A donor with mass ratio 0.25 in a magnetic field of 1.5, m = −1: finding a lower bound with a short, complete proof

An electron moves at distance r from a charge 1 fixed at the origin, and at distance ρ from the z axis. Its mass is 0.25 along z and 1 across, so throughout, the z terms of ∇² and of products of gradients are divided by 0.25. A magnetic field of strength 1.5 is parallel to z. In the symmetric gauge, and with spin left out, it adds 1.5²/8 times the squared distance from the axis, and 1.5/2 times the angular momentum about it. E is the lowest level with angular momentum −1 about the z axis. In the crystal's effective atomic units
  H = −∇²/2 + V, with V = −1/r − 3/4 + 9ρ²/32.
A large variational calculation gives E ≈ 0.348806 (computed), and the continuum for this symmetry starts at 0.75. The task is to prove a lower bound without a basis set, and to find an upper bound.

The configurations are 0 ≤ ρ ≤ r. The lowest state is unique and has no nodes beyond those that its symmetry forces, so it is χ times a function of r and ρ, where χ = x − iy. As ∇²χ = 0, ∇²(χf) = χΔf, where Δf = ∇²f + 2∇χ·∇f/χ. Then
  |∇r|² = 4 − 3ρ²/r², |∇ρ|² = 1, ∇r·∇ρ = ρ/r, Δr = 4/r + 3ρ²/r³, Δρ = 3/ρ.

The local energy of φ = χ exp(−S) is
  W = Hφ/φ = V + ΔS/2 − |∇S|²/2.
For any state ψ of this form, integration by parts gives ⟨ψ|H − W|ψ⟩ = ∫|∇ψ − ψ∇φ/φ|²/2 ≥ 0, so E ≥ inf W (Barta's inequality). Here S must be finite inside the region. It may have cusps, but no kink across a surface, which would add a delta function to W. To be checked by hand, the proof must be short, so allow at most 25 terms in the numerator of W minus a constant, as one fraction in r and ρ. Limits are for ε → 0⁺. Proved bounds are rounded outwards.

A beam search adds simple terms to S one at a time, within that limit, with constants sized from the variational calculation. At each step it keeps up to three forms of S, judged by their gap to the computed E and the length of the numerator, and in all it tries about 120. The steps below retrace the start of the winning form, and show in hindsight that all but the last fall short of the final bound. Each new term is compared with others that are picked afterwards, from those that do clearly worse, or from the best few of those that are too long for the search.

Start with S = αr, for which
  W = (2α − 1)/r + 3αρ²/(2r³) − 2α² − 3/4 + 3α²ρ²/(2r²) + 9ρ²/32.
A search over simple configurations finds one that bounds inf W from above.
  At r = 1, ρ = 0 (along the axis), W is W₁ = −2α² + 2α − 7/4.
So inf W ≤ W₁ = −5/4 − (2α − 1)²/2. Whatever the coefficients, that is at most −1.2.

Some candidates for a term βf, with all the coefficients optimized (computed):
  f | terms in the numerator | best β | inf W
  ρ²/(1 + r) | 19 | no gain (meaning under about 1% of what is left to gain)
  ρ | 7 | 0.95 | −0.04
  ρ⁴/(5 + r²) | 35 | no gain
  ρ³/(5 + r)² | 39 | no gain
  ρ² | 6 | 0.34 | 0.11
  ρ²/(3 + ρ) | 23 | 1.8 | −0.05
  ln(3 + r² − ρ²) | 21 | no gain
The winning form has f = ρ², for which Δf = 8, so that S = αr + βρ² and
  W = (2α − 1)/r + 3αρ²/(2r³) − 2α² + 4β − 3/4 + 3α²ρ²/(2r²) − 2αβρ²/r + (9 − 64β²)ρ²/32.
A search over simple configurations finds a few that bound inf W from above.
  At r = ε, ρ = 0 (at the origin, along the axis), εW tends to C₁ = 2α − 1, which must not be negative.
  At r = 2, ρ = 0 (along the axis), W is W₁ = −2α² + α + 4β − 5/4.
  At r = 3, ρ = 2 (at 42° to the axis), W is W₂ = −4α²/3 − 8αβ/3 − 8β² + 8α/9 + 4β + 1/24.
So inf W ≤ W₁/2 + W₂/2 + C₁/2 = −5α²/3 − 4αβ/3 − 4β² + 35α/18 + 4β − 53/48 = 319/2016 − (60α + 24β − 35)²/2160 − (336β − 145)²/30240. Whatever the coefficients, that is at most 0.16.

Some candidates for a term γf, with all the coefficients optimized (computed):
  f | terms in the numerator | best γ | inf W
  ρ | 9 | 0.10 | 0.283
  ρ²/r | 10 | 0.078 | 0.291
  ρ³/(5 + r) | 34 | no gain
  rρ²/(20 + r²) | 34 | −0.21 | 0.114
  r² | 8 | no gain
  ρ⁴/r² | 12 | no gain
The winning form has f = ρ²/r, for which Δf = 8/r − 9ρ⁴/r⁵, so that S = αr + βρ² + γρ²/r.
The winning form has one more term, ρ⁴/r², which raises inf W to about 0.313 (computed). But no short proof is found beyond this step, so stop here.
This step's optimum has α ≈ 0.344, β ≈ 0.319 and γ ≈ 0.0780. To leave room to round the coefficients, aim for E ≥ 0.28. The best bound proved along the way is E ≥ 0.304, with S = 33r/100 + 8ρ²/25 + 7ρ²/(80r) − 3ρ⁴/(400r²), but its proof is not short enough to check by hand.

Round the coefficients to fractions one at a time, optimizing the rest again. Repeat with larger denominators, and keep the shortest proof found. With S = 17r/50 + 127ρ²/400 + 2ρ²/(25r),
  ∂S/∂r = 17/50 − 2ρ²/(25r²)
  ∂S/∂ρ = 4ρ/(25r) + 127ρ/200
  ΔS = 2/r + 51ρ²/(50r³) − 18ρ⁴/(25r⁵) + 127/50
Multiply W − 0.28 by D = 80000r⁶, which is positive, one part at a time:
  D(V − 0.28) = −80000r⁵ − 82400r⁶ + 22500r⁶ρ²
  DΔS/2 = 80000r⁵ + 40800r³ρ² − 28800rρ⁴ + 101600r⁶
  D|∇S|²/2 = 16(17r² − 4ρ²)²(4r² − 3ρ²) + 8r²ρ²(17r² − 4ρ²)(32 + 127r) + r⁴ρ²(32 + 127r)²
    = 18496r⁶ − 17200r⁴ρ² + 6528r²ρ⁴ − 768ρ⁶ + 25400r⁵ρ² − 4064r³ρ⁴ + 16129r⁶ρ²
  N = D(W − 0.28) = 40800r³ρ² − 28800rρ⁴ + 704r⁶ + 17200r⁴ρ² − 6528r²ρ⁴ + 768ρ⁶ − 25400r⁵ρ² + 4064r³ρ⁴ + 6371r⁶ρ²
W is lowest near r = 2.5, ρ = 0, so try simple squares, including some that are small there, along with factors that can't be negative in any configuration, and choose among them by linear programming:
  N = rρ²(5 − 2r)²(781 + 1000r)(r² − ρ²) + 2131r⁴ρ²(2 − r)² + ρ⁴(150r² + 7ρ²)(17 − 9r)²/3 + 39rρ²(9ρ² − 17r)² + r(9275ρ² + 704r³ + 2445ρ⁴ + 239r³ρ² + 189rρ⁴)(r² − ρ²) + 729r³ρ² + 336r²ρ⁴ + 281ρ⁶/3 + 43r³ρ⁴ + r⁶ρ²
In the final forms, every term is a product of squares and of factors that are nonnegative in the allowed ranges, so W ≥ 0.28 everywhere, and E ≥ 0.28.

For an upper bound, try ψ = χP exp(−S), with S = αr and P a polynomial. With the parameters optimized (computed), a constant polynomial gives 0.9503. Add up to three more terms, one at a time, for as long as each closes at least 5% of the gap to the computed E and leaves the working short.
For the first of them, eight candidates are tried. The best, and a few of those that do clearly worse, would give:
  ρ²: 0.7800
  r: 0.8309
  r⁴: 0.8571
  r²: 0.8088
  r² − ρ²: 0.6134
Keep r² − ρ².
The other seven are tried for the next term, and are listed in the same way:
  r: 0.5673
  r³: 0.5733
  ρ²: 0.6046
  ρ⁴: 0.5914
Keep r.
The other six are tried for the next term, and are listed in the same way:
  r³: 0.5148
  ρ⁴: 0.5292
  ρ²: 0.5094
Keep ρ².

Take S = 3r/2 and P = 1 + r² − ρ² + 4r − ρ². By the variational principle E ≤ ⟨WP² + |∇P|²/2⟩/⟨P²⟩, where ⟨X⟩ is the mean of X with weight |χ|² exp(−2S). Here
  W = V + ΔS/2 − |∇S|²/2 = 2/r + 9ρ²/(4r³) − 21/4 + 27ρ²/(8r²) + 9ρ²/32
  P² = 1 + 8r + 18r² − 4ρ² + 8r³ − 16rρ² + r⁴ − 4r²ρ² + 4ρ⁴
  |∇P|²/2 = 32 − 24ρ²/r² + 32r − 40ρ²/r + 8r² − 6ρ²
Averaged over directions with weight |χ|², ρ² → 4r²/5, ρ⁴ → 24r⁴/35 and ρ⁶ → 64r⁶/105. The radial integral has the weight r⁴, with r from 0 to ∞. Every integrand is then a polynomial times an exponential, and ∫rⁿ exp(−kr) = n!/kⁿ⁺¹.
With the exact means, ⟨P²⟩ = 1015/27 and ⟨WP² + |∇P|²/2⟩ = 4883/252, which proves E ≤ 0.5155.

Together, 0.28 ≤ E ≤ 0.5155, a window of 0.2355. The continuum for this symmetry starts at 0.75, so the state is bound.